Magnetization steps of spins 1 on a polyhedron of 6 triangles and 6 pentagons

All 14 sites have spin s = 1. H = Σ J Sᵢ·Sⱼ over 24 bonds:
J = 1 on the path 1–2–…–14, 1–13, 1–14, 2–8, 3–6, 4–6, 4–14, 5–11, 7–9, 7–10, 9–13, 12–14
Bound the lowest energy E(S) of each total spin. With M the total Sᶻ, which M are provably the ground state's in H − hM?

Bounds on E(S) are rounded outwards (lower ones down, upper ones up). Gaps, steps and percentages come from the printed numbers.

The polarized state has E(14) = 24×1 = 24. A magnon Σ uᵢS⁻ᵢ lowers this by ε if εuᵢ = Σⱼ J sⱼ(uᵢ − uⱼ). Here Σⱼ J sⱼ is 3 on {1,2,3,5,8,10,11,12} and 4 on {4,6,7,9,13,14}, which leads to ε(ε − 3)²(ε − 6)(ε² − 6ε + 6)(ε² − 8ε + 14)(ε³ − 11ε² + 35ε − 27)² = 0. The largest ε is 6. With each spin split into 2s spins 1/2, magnons are bosons whose hard cores and SᶻSᶻ repulsion (J > 0) only raise the energy, so E(14 − k) ≥ 24 − 6k, and ε is the saturation field. A mode with this ε has u = 1 on {4,7,13} and −1 on {6,9,14}, and 0 elsewhere.

For S = 2, split H − M into solvable pieces and their symmetry images, whose minima add up to a lower bound. S(A) sums the spins on the sites A, and a ⊗ b → c gives the sizes of two spins and of their sum. M′ is a piece's own M:
  (1/6) S₁·S₂ − (1/6)M′ is least at 1 ⊗ 1 → 0: (1/6)×(−2) − (1/6)×0 = −1/3; likewise S₂·S₃, S₂·S₈, S₅·S₁₁, S₁₀·S₁₁ and S₁₁·S₁₂
  (1/12) S₂·S(1,3) − (1/6)M′ is least at 1 ⊗ 2 → 1: (1/12)×(−3) − (1/6)×1 = −5/12; likewise S₂·S(1,8), S₂·S(3,8), S₁₁·S(5,10), S₁₁·S(5,12) and S₁₁·S(10,12)
  (2/3) S₂·S(1,3,8) is least at 1 ⊗ 3 → 2: (2/3)×(−4) = −8/3; likewise S₁₁·S(5,10,12)
  (1/2) S₄·S(3,5,14) is least at 1 ⊗ 3 → 2: (1/2)×(−4) = −2 [6 images]
  (1/4) S(1,13,14)² − (1/2)M′ is least at spin 0: (1/4)×0 − (1/2)×0 = 0; likewise S(3,4,6)², S(4,5,6)², S(7,8,9)², S(7,9,10)² and S(12,13,14)²
Bonds in several pieces get their full J: 2/3 + 1/6 + 2×1/12 = 1 on 1–2; 2×1/2 = 1 on 1–13, 4–6, 4–14 (and bonds equivalent by symmetry). The pieces' fields total 1/2 + 3×1/6 = 1 on 1, 3, 5, 8, 10, 12; 6×1/6 = 1 on 2, 11; 2×1/2 = 1 on 4, 6, 7, 9, 13, 14. Subtract the squares' s(s+1) terms, 9. The sum is −6×1/3 − 6×5/12 − 2×8/3 − 6×2 − 9 = −185/6, so at M = S, E(S) ≥ −185/6 + S.

A moment bound minimizes ⟨H⟩ requiring only ⟨O†O⟩ ≥ 0 for spin polynomials O of a given degree (at degree 3, scalars and vectors on connected sites), and that S² acts as S(S+1) in the moments used. From degree 2 it also uses two facts about a sector's lowest state: ⟨[H, Sᵢ·Sⱼ×Sₖ]⟩ = 0, and ⟨[O, [H, O]]⟩ ≥ 0 for O = Σ c Sᵢ·Sⱼ. At S = 2 the sizes are 14 (<0.1 s), 426 (0.6 s) and 1884 (6 s) moments. Certified bounds on E(S), with the pieces retuned for each S:
S | multiplets | magnons ≥ | pieces ≥ | degree 1 ≥ | degree 2 ≥ | degree 3 ≥ | trial ≤
13 | 13 | 18.000 | 17.500 | 5.399 | 17.705 | 17.999 | 18.000
12 | 91 | 12.000 | 11.000 | 0.199 | 11.963 | 12.335 | 12.397
11 | 441 | 6.000 | 4.500 | −4.601 | 6.684 | 7.143 | 7.352
10 | 1638 | 0.000 | −1.750 | −9.001 | 1.837 | 2.352 | 2.754
9 | 4914 | −6.000 | −7.200 | −13.001 | −2.582 | −2.067 | −1.653
8 | 12,285 | −12.000 | −12.000 | −16.601 | −6.570 | −6.079 | −5.555
7 | 26,091 | −18.000 | −16.500 | −19.801 | −10.124 | −9.680 | −9.127
6 | 47,619 | −24.000 | −20.500 | −22.601 | −13.235 | −12.838 | −12.281
5 | 75,075 | −30.000 | −24.000 | −25.001 | −15.892 | −15.514 | −14.996
4 | 102,102 | −36.000 | −26.834 | −27.001 | −18.061 | −17.684 | −17.251
3 | 118,482 | −42.000 | −27.834 | −28.600 | −19.724 | −19.329 | −18.789
2 | 113,841 | −48.000 | −28.834 | −29.643 | −20.891 | −20.490 | −19.983
1 | 83,097 | −54.000 | −29.000 | −30.001 | −21.575 | −21.176 | −20.822
0 | 30,537 | −60.000 | −29.000 | −29.667 | −21.796 | −21.347 | −20.813

Relative to the spectrum's width, about 24 + 20.822 = 44.822, the worst gaps to the trial energies are 87% for magnons (at S = 0), 21% for pieces (at S = 4), 28% for degree 1 (at S = 13), 2.3% for degree 2 (at S = 8) and 1.2% for degree 3 (at S = 6).

M = S is lowest wherever its trial energy − hS is below the lower bound − hS′ of every other spin S′. That proves these steps below saturation:
  M = 12 between h = 12.397 − 7.143 = 5.254 and 18 − 12.397 = 5.603
  M = 13 between h = 18 − 12.335 = 5.665 and 24 − 18 = 6
The widest of these, at 6/7 of the full M, spans 5.8% of the saturation field. The table leaves M = 0, 1, 2, 3, 4, 5, 6, 7, 8, 9, 10 and 11 undecided.